The magnetization curve of the spin-(½, 1, 2) Heisenberg trimerized chain

Each cell n ∈ ℤ has spins aₙ, bₙ and cₙ of lengths ½, 1 and 2 (ħ = 1), and

H = H₀ − h Sᶻ_total, with H₀ = Σₙ [aₙ·bₙ + bₙ·cₙ − cₙ·aₙ₊₁].

Bound M, the ground state's Sᶻ per cell, for h ≥ 0.

Bounds on energies, M and h are rounded outwards (lower ones down, upper ones up). Widths come from the printed bounds.

Let e(h) be the ground-state energy per cell. At h = 2.1, the translates of

K = a₂·b₂ + b₁·c₁ − c₁·a₂ − 2.1 aᶻ₂ − 1.75 bᶻ₁ − 0.35 bᶻ₂ − 2.1 cᶻ₁

add up to H. The cluster also holds a₁, which this operator leaves free but the sectors count. The lowest sectors of K begin at −7.529 for total Sᶻ = 0 (34 states), −7.529 for 1 (31), −7.480 for 2 (23) and −7.305 for 3 (13). So e(2.1) ≥ −7.529.

Below, L ≤ e comes in the same way from clusters of up to eight spins, with optimized weights. These are separate certificates, which are not printed, and L(2.1) = −7.4896 improves on the bound from K. A matrix-product state with ⟨H₀⟩ ≤ ε and magnetization m (both rounded safely) gives e ≤ U = ε − hm, rounded up. Reversing all spins shows that M ≥ 0 for h > 0. A ground state at h is a trial state at h′, so (h′ − h)M ≤ U(h) − L(h′), and the best h′ on each side gives the last column. A cluster certificate proves M = 3.5 for h > 3.501.

h | ε | m | U | L | proved M
0 | −4.3362 | 1.5 | −4.3362 | −4.359 | within ±1.51
0.3 | −4.3362 | 1.5 | −4.7862 | −4.7918 | 1.424 to 1.502
0.6 | −4.3362 | 1.5 | −5.2362 | −5.2394 | 1.481 to 1.503
0.9 | −4.3362 | 1.5 | −5.6862 | −5.6885 | 1.490 to 1.503
1.2 | −4.3362 | 1.5 | −6.1362 | −6.1383 | 1.4946 to 1.5038
1.5 | −4.3362 | 1.5 | −6.5862 | −6.5884 | 1.4964 to 1.5057
1.8 | −4.3362 | 1.5 | −7.0362 | −7.0388 | 1.497 to 1.512
2.1 | −4.3362 | 1.5 | −7.4862 | −7.4896 | 1.49 to 1.64
2.4 | −3.441 | 1.8836 | −7.9616 | −7.977 | 1.57 to 2.26
2.7 | −1.882 | 2.5 | −8.632 | −8.6395 | 2.18 to 2.51
3 | −1.882 | 2.5 | −9.382 | −9.3849 | 2.475 to 2.556
3.3 | −1.039 | 2.7579 | −10.14 | −10.1487 | 2.51 to 3.20
3.6 | 1.5 | 3.5 | −11.1 | −11.1 | 3.5

The trial energy −4.3362 − 1.5h exceeds L(0.3) by at most 0.0056 and L(2.1) by at most 0.0034, so 1.5 − 0.0056/(h − 0.3) ≤ M ≤ 1.5 + 0.0034/(2.1 − h) in between. For 0.525 ≤ h ≤ 1.575, this keeps M within 1.475 to 1.507, where 3/2 is 3/7 of saturation. The trial state at h = 0 has, averaged over n, ⟨aᶻₙ⟩ = 0.457, ⟨bᶻₙ⟩ = −0.692, ⟨cᶻₙ⟩ = 1.734, ⟨aₙ·bₙ⟩ = −0.597, ⟨bₙ·cₙ⟩ = −2.828 and ⟨cₙ·aₙ₊₁⟩ = 0.910.

The trial energy −1.882 − 2.5h exceeds L(2.7) by at most 0.0075 and L(3) by at most 0.0029, so 2.5 − 0.0075/(h − 2.7) ≤ M ≤ 2.5 + 0.0029/(3 − h) in between. For 2.775 ≤ h ≤ 2.925, this keeps M within 2.40 to 2.54, where 5/2 is 5/7 of saturation. The trial state at h = 2.7 has, averaged over n, ⟨aᶻₙ⟩ = 0.465, ⟨bᶻₙ⟩ = 0.252, ⟨cᶻₙ⟩ = 1.783, ⟨aₙ·bₙ⟩ = −0.106, ⟨bₙ·cₙ⟩ = −0.838 and ⟨cₙ·aₙ₊₁⟩ = 0.938.

At h = 1.2, the rows 0.6 and 2.1 give (−5.2394 + 6.1362)/0.6 ≤ M ≤ (−6.1362 + 7.4896)/0.9. That interval depends on the cluster (a run of sites in the order a₁, b₁, c₁, a₂, …) as follows. The row a₁…b₂ beats the −7.529 of K on the same cluster, because K has simple weights in place of the optimal ones.

best of up to three clusters of each length, by the sum of both L | L(0.6) | L(2.1) | M(1.2) | width, as a part of saturation | time
c₁…c₂ | −5.274 | −7.55 | 1.43 to 1.58 | 4.3% | 0.1 s
a₁…b₂ | −5.265 | −7.502 | 1.452 to 1.518 | 1.9% | 0.1 s
b₁…a₃ | −5.2442 | −7.4941 | 1.486 to 1.509 | 0.66% | 0.4 s
b₁…b₃ | −5.2408 | −7.4902 | 1.492 to 1.505 | 0.37% | 1 s
first table (up to 8 spins) | −5.2394 | −7.4896 | 1.4946 to 1.5038 | 0.26% | 3 s

The rounded table can't prove an exactly flat plateau, but it limits how wide one can be. A state of magnetization M has ⟨H₀⟩ ≥ L + hM for every row of the first table. To be a ground state it must lie at or below every trial energy, which is possible only between the fields listed here for chosen values of M.

M | ⟨H₀⟩ ≥ | lowest h | highest h
1/2 | −4.359 | 0 | (−4.3362 + 4.359)/(1.5 − 0.5) ≤ 0.03
3/2 | −4.3383 | 0 | (−3.441 + 4.3383)/(1.8836 − 1.5) ≤ 2.34
5/2 | −1.8849 | (−1.8849 + 3.441)/(2.5 − 1.8836) ≥ 2.52 | (−1.039 + 1.8849)/(2.7579 − 2.5) ≤ 3.28